Magnetization steps of spins 1 on a wheel of 6 with spokes to alternate sites

All 7 sites have spin s = 1. H = Σ J Sᵢ·Sⱼ over 9 bonds:
J = 1 on 1–2, 1–6, 1–7, 2–3, 3–4, 3–7, 4–5, 5–6, 5–7
Bound the lowest energy E(S) of each total spin. With M the total Sᶻ, which M are provably the ground state's in H − hM?

Bounds on E(S) are rounded outwards (lower ones down, upper ones up), and the largest ε is rounded up. Gaps, steps and percentages come from the printed numbers.

The polarized state has E(7) = 9×1 = 9. A magnon Σ uᵢS⁻ᵢ lowers this by ε if εuᵢ = Σⱼ J sⱼ(uᵢ − uⱼ). Here Σⱼ J sⱼ is 3 on {1,3,5,7} and 2 on {2,4,6}, which leads to ε(ε² − 5ε + 5)²(ε² − 8ε + 14) = 0. The largest ε is the top root of ε² − 8ε + 14, just under 5.4143. With each spin split into 2s spins 1/2, magnons are bosons whose hard cores and SᶻSᶻ repulsion (J > 0) only raise the energy, so E(7 − k) ≥ 9 − 5.4143k, and ε is the saturation field.

For S = 3, split H − 3M into solvable pieces, whose minima add up to a lower bound. S(A) sums the spins on the sites A, and a ⊗ b → c gives the sizes of two spins and of their sum. M′ is a piece's own M:
  0.5 S₁·S(2,6) − M′ is least at 1 ⊗ 2 → 1: 0.5×(−3) − 1×1 = −2.5; likewise S₃·S(2,4) and S₅·S(4,6)
  0.5 S(1,3)·S(2,7) − M′ is least at 2 ⊗ 2 → 1: 0.5×(−5) − 1×1 = −3.5; likewise S(1,5)·S(6,7) and S(3,5)·S(4,7)
Bonds in several pieces get their full J: 2×0.5 = 1 on 1–2, 1–7 (and bonds equivalent by symmetry). The pieces' fields total 3×1 = 3 on every site. The sum is −3×2.5 − 3×3.5 = −18, so at M = S, E(S) ≥ −18 + 3S.

A moment bound minimizes ⟨H⟩ requiring only ⟨O†O⟩ ≥ 0 for spin polynomials O of a given degree (at degree 3, scalars and vectors on connected sites), and that S² acts as S(S+1) in the moments used. From degree 2 it also uses two facts about a sector's lowest state: ⟨[H, Sᵢ·Sⱼ×Sₖ]⟩ = 0, and ⟨[O, [H, O]]⟩ ≥ 0 for O = Σ c Sᵢ·Sⱼ. At S = 3 the sizes are 6 (<0.1 s), 56 (<0.1 s) and 198 (0.1 s) moments. Certified bounds on E(S), with the pieces retuned for each S:
S | multiplets | magnons ≥ | pieces ≥ | degree 1 ≥ | degree 2 ≥ | degree 3 ≥ | trial ≤
6 | 6 | 3.585 | 3.461 | −3.237 | 3.499 | 3.585 | 3.586
5 | 21 | −1.829 | −1.500 | −7.694 | −1.134 | −1.013 | −1.005
4 | 49 | −7.243 | −6.000 | −11.389 | −4.955 | −4.837 | −4.822
3 | 84 | −12.658 | −9.000 | −14.333 | −7.996 | −7.901 | −7.887
2 | 105 | −18.072 | −12.000 | −16.535 | −10.267 | −10.205 | −10.194
1 | 91 | −23.486 | −12.000 | −18.001 | −11.760 | −11.736 | −11.734
0 | 36 | −28.901 | −12.000 | −14.399 | −10.108 | −9.969 | −9.922

Relative to the spectrum's width, about 9 + 11.734 = 20.734, the worst gaps to the trial energies are 92% for magnons (at S = 0), 10% for pieces (at S = 0), 33% for degree 1 (at S = 6), 0.90% for degree 2 (at S = 0) and 0.23% for degree 3 (at S = 0).

M = S is lowest wherever its trial energy − hS is below the lower bound − hS′ of every other spin S′. That proves these steps below saturation:
  M = 1 between h = 0 and −10.205 + 11.734 = 1.529
  M = 2 between h = −10.194 + 11.736 = 1.542 and −7.901 + 10.194 = 2.293
  M = 3 between h = −7.887 + 10.205 = 2.318 and −4.837 + 7.887 = 3.05
  M = 4 between h = −4.822 + 7.901 = 3.079 and −1.013 + 4.822 = 3.809
  M = 5 between h = −1.005 + 4.837 = 3.832 and 3.585 + 1.005 = 4.59
  M = 6 between h = 3.586 + 1.013 = 4.599 and 9 − 3.586 = 5.414
The widest of these, at 1/7 of the full M, spans 28% of the saturation field. With the upper and lower bounds swapped, the same test shows that S = 0 is never lowest at any h ≥ 0. The graph is bipartite, so Lieb–Mattis gives S = 1 at h = 0 without any numerics.